Two strictly correlated electrons in a triple dot

In continuous three-dimensional space, the density ρ is a sum of normalized Gaussians ∝ exp(−a|r − R|²) with centres R on the z axis: weight 0.7 with a = 1 at z = 0, weight 0.6 with a = 1 at z = 4 and weight 0.7 with a = 1 at z = 8. At distance d the two electrons repel with 1/d. V is the least mean repulsion of any plan, a joint distribution of their positions with density ρ.

Bounds on V are rounded outwards (lower ones down, upper ones up). Percentages come from the printed numbers.

Let s be the distance from the z axis. Each electron has ⟨z⟩ = 4, a variance of 11.7 in z, and ⟨s²⟩ = 1.00. The mean d² is at most 4(11.7 + 1.00), which would need a fixed centre of mass. As 1/d is falling and convex in d², V ≥ 0.1403, which misses by 13% of V (in percentages, the best upper bound below stands for V). Independent electrons would repel by 0.403 (uncertified).

Putting them on opposite sides of the axis keeps ρ and maximizes d² = (z − z′)² + (s + s′)², which leaves a transport problem in the half-plane of (z, s). On a mesh, a plan that pairs cells gives an upper bound. A bilinear Kantorovich potential with u(r) + u(r′) ≤ 1/d everywhere gives V ≥ ∫ρu. Both allow for the curvature of 1/d, at most 2/d³, inside the cells, and for the density beyond the mesh.
cells | V ≥ | V ≤ | gap/V | time
18×6 | 0.1523 | 0.1629 | 6.5% | 0.2 s
30×10 | 0.16008 | 0.16227 | 1.4% | 0.5 s
48×16 | 0.16140 | 0.16204 | 0.40% | 5 s
72×24 | 0.161693 | 0.161951 | 0.16% | 60 s
108×36 | 0.161791 | 0.161914 | 0.076% | 770 s

Moving the dots, with their shapes fixed (72×24 cells):
centres | V ≥ | V ≤
0, 1, 2 | 0.3663 | 0.3675
0, 2, 4 | 0.2646 | 0.2654
0, 6, 12 | 0.1157 | 0.1159

The rest is uncertified, from the finest mesh. For an electron at a given z, the table has the density per unit length, the mean number to its left, its partner's mean position and distance, u on and off the axis, and half the Hartree potential on the axis, which an independent partner would give. Only the potentials' slopes are comparable.
z | per length | number to the left | partner's z | distance | u, s = 0 | u, s = 0.9 | ½v_H
−1 | 0.15 | 0.06 | 4.3 | 5.5 | 0.036 | 0.032 | 0.39
0 | 0.39 | 0.35 | 6.7 | 7.0 | 0.062 | 0.060 | 0.51
1 | 0.15 | 0.64 | 7.9 | 7.2 | 0.080 | 0.078 | 0.44
2 | 0.01 | 0.70 | 8.2 | 6.5 | 0.101 | 0.098 | 0.38
3 | 0.12 | 0.75 | 8.3 | 5.7 | 0.129 | 0.124 | 0.44
4 | 0.34 | 1.00 | 3.8 | 5.8 | 0.161 | 0.155 | 0.51
5 | 0.12 | 1.25 | −0.3 | 5.7 | 0.129 | 0.124 | 0.44
6 | 0.01 | 1.30 | −0.2 | 6.5 | 0.101 | 0.098 | 0.38
7 | 0.15 | 1.36 | 0.1 | 7.2 | 0.080 | 0.078 | 0.44
8 | 0.39 | 1.65 | 1.3 | 7.0 | 0.062 | 0.060 | 0.51
9 | 0.15 | 1.94 | 3.7 | 5.5 | 0.036 | 0.032 | 0.39

The plan has a correlation coefficient of −0.56 along the axis and −0.97 across it. Its mean d² is 40.47, against the limit of 50.8, and d has mean 6.299 and spread 0.89. With 0.70 electrons below z = 2, both lie on one side of it with probability 0.30; the least possible is 0.30, and independence gives 0.55.